Ground state of a quantum graph with two independent loops and four Dirichlet ends

The wires are AB, BC, CE, CF, EH, FG, FI, FL, HJ, HK, KM, DO, EO, KO, LO of length 1; BD, DI, IL of length 3. On each, the Hamiltonian is −d²/dx². At an end marked O, ψ = 0. At the vertices A to M, ψ is continuous and its outgoing slopes add up to zero. Bound the lowest level λ₁.

Bounds are rounded outwards (lower ones down, upper ones up), and the tabulated energies are rounded up. Gaps come from the printed bounds.

The total length is 24, and cutting AB, FG, HJ or KM would isolate a part from O, so rearrangement onto an interval with one free end gives λ₁ ≥ π²/2304 ≥ 0.00428.

The torsion function w solves −w″ = 1. Its vertex values, named after the vertices, obey Σ(own − neighbour's)/ℓ = Σℓ/2, summed over a vertex's wires, of lengths ℓ:

2A − 2B = 1
−6A + 14B − 6C − 2D = 15
−2B + 6C − 2E − 2F = 3
−2B + 10D − 2I = 21
−2C + 6E − 2H = 3
−C + 4F − G − I − L = 2
−2F + 2G = 1
−2E + 6H − 2J − 2K = 3
−2D − 6F + 10I − 2L = 21
−2H + 2J = 1
−2H + 6K − 2M = 3
−6F − 2I + 14L = 15
−2K + 2M = 1

So (A, B, C, D, E, F, G, H, I, J, K, L, M) = (397, 379, 322, 226, 192, 341, 359, 200, 373, 218, 136, 238, 154)/36.

wire | ℓ | w, with x from the first end | maximum | ∫w | ∫w²
AB | 1 | 397/36 − x²/2 | 397/36 at A | 391/36 | 118.0
BC | 1 | 379/36 − 13x/12 − x²/2 | 379/36 at B | 9.82 | 96.6
BD | 3 | 379/36 + x/12 − x²/2 | 337/32 at x = 1/12 | 659/24 | 256.2
CE | 1 | 161/18 − 28x/9 − x²/2 | 161/18 at C | 65/9 | 53.2
CF | 1 | 161/18 + 37x/36 − x²/2 | 341/36 at F | 223/24 | 86.4
DI | 3 | 113/18 + 103x/36 − x²/2 | 10.37 at x = 103/36 | 653/24 | 251.3
EH | 1 | 16/3 + 13x/18 − x²/2 | 5.594 at x = 13/18 | 199/36 | 30.6
FG | 1 | 341/36 + x − x²/2 | 359/36 at G | 353/36 | 96.2
FI | 1 | 341/36 + 25x/18 − x²/2 | 373/36 at I | 10 | 100.1
FL | 1 | 341/36 − 85x/36 − x²/2 | 341/36 at F | 65/8 | 66.7
HJ | 1 | 50/9 + x − x²/2 | 109/18 at J | 53/9 | 34.7
HK | 1 | 50/9 − 23x/18 − x²/2 | 50/9 at H | 19/4 | 22.8
IL | 3 | 373/36 + x/4 − x²/2 | 10.39 at x = 1/4 | 665/24 | 259.8
KM | 1 | 34/9 + x − x²/2 | 77/18 at M | 37/9 | 16.9
DO | 1 | 113/18 − 52x/9 − x²/2 | 113/18 at D | 29/9 | 13.7
EO | 1 | 16/3 − 29x/6 − x²/2 | 16/3 at E | 11/4 | 9.9
KO | 1 | 34/9 − 59x/18 − x²/2 | 34/9 at K | 71/36 | 5.1
LO | 1 | 119/18 − 55x/9 − x²/2 | 119/18 at L | 61/18 | 15.1

For a positive function, the least value of −w″/w is a lower bound (Barta), so λ₁ ≥ 1/max w ≥ 0.09068. As a trial state, w gives λ₁ ≤ ∫w/∫w² ≈ 179.1/1533, at most 0.1169.

Grounding one more vertex (ψ = 0 there) gives a lowest level of at most λ₂. The new torsion function peaks at 8.667 for A, 7.565 for B, 6.404 for C, 8.048 for D, 8.842 for E, 6.286 for F, 8.675 for G, 9.822 for H, 7.564 for I, 10.40 for J, 10.51 for K, 8.695 for L and 10.78 for M. With F grounded it has A = 32273/5134, B = 14853/2567, C = 8771/2567, D = 588/151, E = 15219/5134, G = 1/2, H = 10207/2567, I = 16347/5134, J = 22981/5134, K = 15341/5134, L = 3918/2567, M = 8954/2567 and peaks at A, so Barta gives λ₂ ≥ 0.159.

With more digits, the energy of w is 179.111/1533.20 ≈ 0.116822, and its variance is 24/1533.20 − 0.116822² ≈ 0.002006. Temple's bound is 0.116822 − 0.002006/(0.159 − 0.116822), so λ₁ ≥ 0.0692, no better than Barta's 0.09068. Each further step solves −v″ = w and replaces w by v. The table gives its energy and variance, and Temple's bound both with λ₂ ≥ 0.159 and with λ₂ ≥ 0.309, which an exact count of levels proves.

step | upper | variance | lower, with 0.159 | with 0.309 | smaller gap/upper | time so far
1 | 0.11683 | 0.002006 | 0.0692 | 0.1063 | 9.0% | <1 ms
2 | 0.113956 | 7.0×10⁻⁵ | 0.11240 | 0.11359 | 0.32% | 3 ms
3 | 0.1137106 | 6.6×10⁻⁶ | 0.113564 | 0.113676 | 0.030% | 5 ms
4 | 0.1136861 | 6.76×10⁻⁷ | 0.1136711 | 0.1136826 | 0.0031% | 7 ms